The best order of 6 unequal parallel dipoles in a linear harmonic trap

6 classical particles move on the x axis: 2 of kind A (moment q = 2, trap energy x²), 1 of kind B (moment q = 3, trap energy 1.5x²), 2 of kind C (moment q = 6, trap energy 3x²) and 1 of kind D (moment q = 9, trap energy 4.5x²). A pair at distance r adds qq′/r³. Find the order in the ground state, and enclose its energy E₀.

Bounds, including the cost of other orders, are rounded outwards (lower ones down, upper ones up), and the closest rival's energy down and its slack up. Percentages come from the printed bounds.

Clusters first. Write each trap energy as kx²/2. The k total 28, so Lagrange's identity bounds the trap energy below by Σ_pairs kk′r²/56, and each pair can be minimized alone.
pair | number | energy | best r | minimum
AA | 1 | (1/14)r² + 4/r³ | 2.426 | 0.7005
AB | 2 | (3/28)r² + 6/r³ | 2.426 | 1.0508
AC | 4 | (3/14)r² + 12/r³ | 2.426 | 2.1016
AD | 2 | (9/28)r² + 18/r³ | 2.426 | 3.1524
BC | 2 | (9/28)r² + 18/r³ | 2.426 | 3.1524
BD | 1 | (27/56)r² + 27/r³ | 2.426 | 4.7286
CC | 1 | (9/14)r² + 36/r³ | 2.426 | 6.3049
CD | 2 | (27/28)r² + 54/r³ | 2.426 | 9.4573
So E₀ ≥ 53.76. The sum of a triple's three such pair energies has the minimum (certified as below) ABA 3.552 (×1), ACA 5.758 (×2), ADA 7.905 (×1), ACB 7.543 (×4), ADB 10.247 (×2), ACC 12.783 (×2), ADC 17.173 (×4), BCC 15.907 (×1), BDC 20.939 (×2), CDC 31.965 (×1). Each pair lies in 4 triples, and dividing the total by 4 gives E₀ ≥ 64.41. The 15 clusters of 4, divided by 6, give 75.77. The 6 clusters of 5, divided by 4, give 86.28.

In a fixed order each pair energy is convex in x′ − x, so it lies above its tangent at trial positions, a constant force 3qq′/r⁴. The particles then decouple. With G the net force on one from the others, minimizing kx²/2 − Gx gives E ≥ E_trial − Σ (kx − G)²/(2k) for that whole order. Take ABCDCA at −3.94, −2.67, −1.27, 0.39, 2.11, 3.64. For each later particle, a row gives the distance, the pair energy and the force on that particle.
A₁ | 1.27, 2.9291, 6.919 | 2.67, 0.6304, 0.708 | 4.33, 0.2217, 0.154 | 6.05, 0.0542, 0.027 | 7.58, 0.0092, 0.004
B₂ | 1.4, 6.5598, 14.057 | 3.06, 0.9423, 0.924 | 4.78, 0.1648, 0.103 | 6.31, 0.0239, 0.011
C₃ | 1.66, 11.8051, 21.335 | 3.38, 0.9323, 0.827 | 4.91, 0.1014, 0.062
D₄ | 1.72, 10.6123, 18.51 | 3.25, 0.5244, 0.484
C₅ | 1.53, 3.3505, 6.57
particle | G | kx | slack
A₁ | −7.812 | −7.88 | 0.0012
B₂ | −8.176 | −8.01 | 0.0046
C₃ | −7.459 | −7.62 | 0.0022
D₄ | 3.419 | 3.51 | 0.00046
C₅ | 12.897 | 12.66 | 0.0047
A₆ | 7.131 | 7.28 | 0.0056
The rows' pair energies sum to 3.8446 + 7.6908 + 12.8388 + 11.1367 + 3.3505, and the trap adds 58.3460. The minimum for ABCDCA is therefore in [97.188, 97.208].

trial for ABCDCA | lower | upper | gap/E₀
equal spacing 1.5 from −4.05, matched to the equilibrium | 56 | 101 | 46%
equilibrium rounded to 0.1 | 94.8 | 97.4 | 2.7%
equilibrium rounded to 0.01 | 97.188 | 97.208 | 0.021%
equilibrium rounded to 0.001 | 97.20616 | 97.20636 | 0.00021%
Measured from the final upper bound, the cluster bounds leave 45%, 34%, 22% and 11%.

The closest rival, AACDCB, taken at −3.99, −2.84, −1.51, 0.16, 1.85, 3.4, has the unbalanced forces −0.052, 0.283, −0.251, −0.358, 0.357, 0.001, so it can't go below its energy less its slack, 97.711 − 0.044 = 97.667. Certifying all 90 orders (up to reflection) at their equilibria, in interval arithmetic, took 0.2 s. The table has the lowest 14 and the highest two.
rank | order | spacings | E, at least
1 | ABCDCA | 1.27, 1.40, 1.66, 1.72, 1.52 | 97.20634
2 | AACDCB | 1.15, 1.32, 1.67, 1.70, 1.55 | 97.709
3 | ABDCCA | 1.28, 1.56, 1.65, 1.56, 1.51 | 97.728
4 | ACDCAB | 1.52, 1.72, 1.65, 1.28, 1.18 | 98.73
5 | AADCCB | 1.17, 1.47, 1.65, 1.53, 1.54 | 98.74
6 | ACCDAB | 1.51, 1.56, 1.64, 1.42, 1.19 | 99.12
7 | AACCDB | 1.15, 1.32, 1.51, 1.65, 1.72 | 99.70
8 | ABCCDA | 1.26, 1.39, 1.50, 1.66, 1.69 | 99.79
9 | ACBDCA | 1.50, 1.32, 1.41, 1.71, 1.52 | 99.82
10 | ACADCB | 1.50, 1.21, 1.31, 1.69, 1.54 | 100.78
11 | ACDACB | 1.52, 1.71, 1.30, 1.20, 1.53 | 101.21
12 | ADCCAB | 1.69, 1.66, 1.49, 1.27, 1.17 | 101.36
13 | AABDCC | 1.13, 1.11, 1.46, 1.65, 1.63 | 101.82
14 | AACDBC | 1.15, 1.32, 1.66, 1.44, 1.38 | 101.90
89 | CCBAAD | 1.58, 1.22, 0.94, 0.87, 1.27 | 121.98
90 | CCAABD | 1.57, 1.11, 0.85, 0.94, 1.39 | 122.56
The first equilibrium's energy is at most 97.20635. So 97.20634 ≤ E₀ ≤ 97.20635, and the ground state is ABCDCA. Any inequivalent order costs at least 0.50 more, about 0.51% of E₀.